Order of two Bloch levels at R in a tetragonal lattice with space group P4/mmm

A particle in the infinite continuum has H = −∇² + V, with

V = 0.2 C₁ + 0.3 C₂
C₁ = cos x + cos y
C₂ = cos x cos z + cos y cos z

The coordinates are the phases bᵢ·r of the cell's reciprocal basis, so ∇² = ∂x² + ∂y² + 0.25∂z², with energies in units of ħ²b₁²/2m. Reciprocal vectors G = (h, j, l) have integer entries, and |G|² = h² + j² + 0.25l².

At Bloch vector k = (1/2, 0, 1/2), sector A is even under (x, y, z) → (−x, y, z) and (x, −y, z), and odd under (x, y, −z). Sector B is odd under (−x, y, z), (x, y, −z) and (x, −y, −z). Bound their lowest levels, E_A and E_B, and Δ = E_B − E_A.

Bounds are rounded outwards (lower ones down, upper ones up). Percentages and bounds on Δ come from the printed numbers.

Term by term, V ≥ v = −(0.2×2 + 0.3×2) = −1.

Sector A has symmetrized waves of kinetic energy 0.3125, 0.8125, 1.3125, …, of which nine are needed.

function | kinetic energy t | mean square
f₁ = cos(x/2) sin(z/2) | 0.3125 | 1/4
f₂ = cos(x/2) sin(3z/2) | 0.8125 | 1/4
f₃ = cos(x/2) cos y sin(z/2) | 1.3125 | 1/8
f₄ = cos(x/2) cos y sin(3z/2) | 1.8125 | 1/8
f₅ = cos(x/2) sin(5z/2) | 1.8125 | 1/4
f₆ = cos(3x/2) sin(z/2) | 2.3125 | 1/4
f₇ = cos(3x/2) sin(3z/2) | 2.8125 | 1/4
f₈ = cos(x/2) cos y sin(5z/2) | 2.8125 | 1/8
f₉ = cos(3x/2) sin(5z/2) | 3.8125 | 1/4

C₁f₁ = (1/2) f₁ + f₃ + (1/2) f₆
C₂f₁ = −(1/4) f₁ + (1/4) f₂ − (1/2) f₃ + (1/2) f₄ − (1/4) f₆ + (1/4) f₇
Vf₁ = 0.025 f₁ + 0.075 f₂ + 0.05 f₃ + 0.15 f₄ + 0.025 f₆ + 0.075 f₇
C₁f₂ = (1/2) f₂ + f₄ + (1/2) f₇
C₂f₂ = (1/4) f₁ + (1/2) f₃ + (1/4) f₅ + (1/4) f₆ + (1/2) f₈ + (1/4) f₉
Vf₂ = 0.075 f₁ + 0.1 f₂ + 0.15 f₃ + 0.2 f₄ + 0.075 f₅ + 0.075 f₆ + 0.1 f₇ + 0.15 f₈ + 0.075 f₉

So f₁ has energy θ = 0.3125 + 0.025 = 0.3375, and squared couplings (after normalization) w₂ = 0.075² = 0.005625, w₃ = 0.05²/2 = 0.00125, w₄ = 0.15²/2 = 0.01125, w₆ = 0.025² = 0.000625 and w₇ = 0.075² = 0.005625. Orthogonal to f₁ and f₂, H ≥ t + v ≥ 1.3125 − 1 = 0.3125. So E = 0.272 is a lower bound if the Schur complement of H − E on f₁ and f₂ is nonnegative. Each other function lowers that by at most the product of its couplings over t + v − E, which leaves 1/4 × [[a, b], [b, c]], with
a = 0.0655 − 0.00125/0.0405 − 0.01125/0.5405 − 0.000625/1.0405 − 0.005625/1.5405 ≥ 0.0095
c = 0.6405 − 0.01125/0.0405 − 0.025625/0.5405 − 0.005625/1.0405 − 0.02125/1.5405 − 0.005625/2.5405 ≥ 0.2938
|b| = |0.075 − 0.00375/0.0405 − 0.015/0.5405 − 0.001875/1.0405 − 0.0075/1.5405| ≤ 0.0521
As a > 0 and ac ≥ b², E_A ≥ 0.272. From above, f₁ + u f₂ has energy (0.3375 + 0.15 u + 0.9125 u²)/(1 + u²), and u = −0.13 gives E_A ≤ 0.328.

Sector B starts at t = 0.3125, 0.8125, 1.3125, …, of which nine are needed.

function | t | mean square
g₁ = sin(x/2) sin(z/2) | 0.3125 | 1/4
g₂ = sin(x/2) sin(3z/2) | 0.8125 | 1/4
g₃ = sin(x/2) cos y sin(z/2) | 1.3125 | 1/8
g₄ = sin(x/2) cos y sin(3z/2) | 1.8125 | 1/8
g₅ = sin(x/2) sin(5z/2) | 1.8125 | 1/4
g₆ = sin(3x/2) sin(z/2) | 2.3125 | 1/4
g₇ = sin(3x/2) sin(3z/2) | 2.8125 | 1/4
g₈ = sin(x/2) cos y sin(5z/2) | 2.8125 | 1/8
g₉ = sin(3x/2) sin(5z/2) | 3.8125 | 1/4

C₁g₁ = −(1/2) g₁ + g₃ + (1/2) g₆
C₂g₁ = (1/4) g₁ − (1/4) g₂ − (1/2) g₃ + (1/2) g₄ − (1/4) g₆ + (1/4) g₇
Vg₁ = −0.025 g₁ − 0.075 g₂ + 0.05 g₃ + 0.15 g₄ + 0.025 g₆ + 0.075 g₇
C₁g₂ = −(1/2) g₂ + g₄ + (1/2) g₇
C₂g₂ = −(1/4) g₁ + (1/2) g₃ − (1/4) g₅ + (1/4) g₆ + (1/2) g₈ + (1/4) g₉
Vg₂ = −0.075 g₁ − 0.1 g₂ + 0.15 g₃ + 0.2 g₄ − 0.075 g₅ + 0.075 g₆ + 0.1 g₇ + 0.15 g₈ + 0.075 g₉

Here θ = 0.3125 − 0.025 = 0.2875, and w₂ = 0.075² = 0.005625, w₃ = 0.05²/2 = 0.00125, w₄ = 0.15²/2 = 0.01125, w₆ = 0.025² = 0.000625 and w₇ = 0.075² = 0.005625. Keeping g₁ and g₂, with E = 0.199 below 1.3125 − 1:
a = 0.0885 − 0.00125/0.1135 − 0.01125/0.6135 − 0.000625/1.1135 − 0.005625/1.6135 ≥ 0.0551
c = 0.5135 − 0.01125/0.1135 − 0.025625/0.6135 − 0.005625/1.1135 − 0.02125/1.6135 − 0.005625/2.6135 ≥ 0.3522
|b| = |−0.075 − 0.00375/0.1135 − 0.015/0.6135 − 0.001875/1.1135 − 0.0075/1.6135| ≤ 0.1389
As a > 0 and ac ≥ b², E_B ≥ 0.199. From above, g₁ + u g₂ has energy (0.2875 − 0.15 u + 0.7125 u²)/(1 + u²), and u = 0.17 gives E_B ≤ 0.275.

So far −0.129 ≤ Δ ≤ 0.003, which leaves the order open. Now let P project on a sector's n functions of least kinetic energy, listed above or not. Ritz's upper bound ignores the rest. Schur's lower bound keeps the couplings to them, but lowers V to −1 among them. Aronszajn's lowers W = V + 1 ≥ 0 to WP(PWP)⁻¹PW, and also bounds the second level, which Temple's inequality needs.

sector | n | Ritz (upper) | Schur | Aronszajn | Temple | (upper − best lower)/splitting | time
A | 1 | 0.34 | −0.20 | −0.20 | no bound | 806% | 7 ms
A | 3 | 0.328 | 0.307 | 0.309 | 0.296 | 28% | 4 ms
A | 8 | 0.32061 | 0.32046 | 0.32046 | 0.31989 | 0.22% | 4 ms
A | 18 | 0.3205106 | 0.3205038 | 0.3205038 | 0.3204478 | 0.010% | 6 ms
A | 41 | 0.32050495 | 0.32050493 | 0.32050493 | 0.32050482 | 3.0×10⁻⁵% | 7 ms
B | 1 | 0.29 | −0.20 | −0.20 | no bound | 731% | 5 ms
B | 3 | 0.272 | 0.230 | 0.234 | 0.189 | 57% | 4 ms
B | 8 | 0.25398 | 0.25335 | 0.25339 | 0.24991 | 0.88% | 5 ms
B | 18 | 0.253535 | 0.253503 | 0.253503 | 0.253161 | 0.048% | 5 ms
B | 41 | 0.25350791 | 0.25350785 | 0.25350785 | 0.25350690 | 9.0×10⁻⁵% | 8 ms

Hence −0.06699710 ≤ Δ ≤ −0.06699702, and B is lower. Among all the levels at this k (uncertified), E_A is band 3 and E_B is band 2.

First-order perturbation theory gives Δ = −0.05. Second order gives 0.3375 − 0.005625/0.5 − 0.00125/1 − 0.01125/1.5 − 0.000625/2 − 0.005625/2.5 ≈ 0.31494 for A, which is provably too low, by about 8.3% of |Δ|. For B it gives 0.2875 − 0.005625/0.5 − 0.00125/1 − 0.01125/1.5 − 0.000625/2 − 0.005625/2.5 ≈ 0.26494, which is provably too high, by about 17% of |Δ|.

Against E_A ≈ 0.3205049, at n = 8 the Ritz value, 0.3206059, is 0.0001010 too high and the Schur bound, 0.3204619, is 0.0000430 too low. The omitted part of the state has mean kinetic energy 3.9 and mean potential 0.1 (uncertified), where the bound assumes −1. Giving every omitted function the least of their kinetic energies, 3.3125, makes the Schur bound 0.3204089, which multiplies its error by 2.2.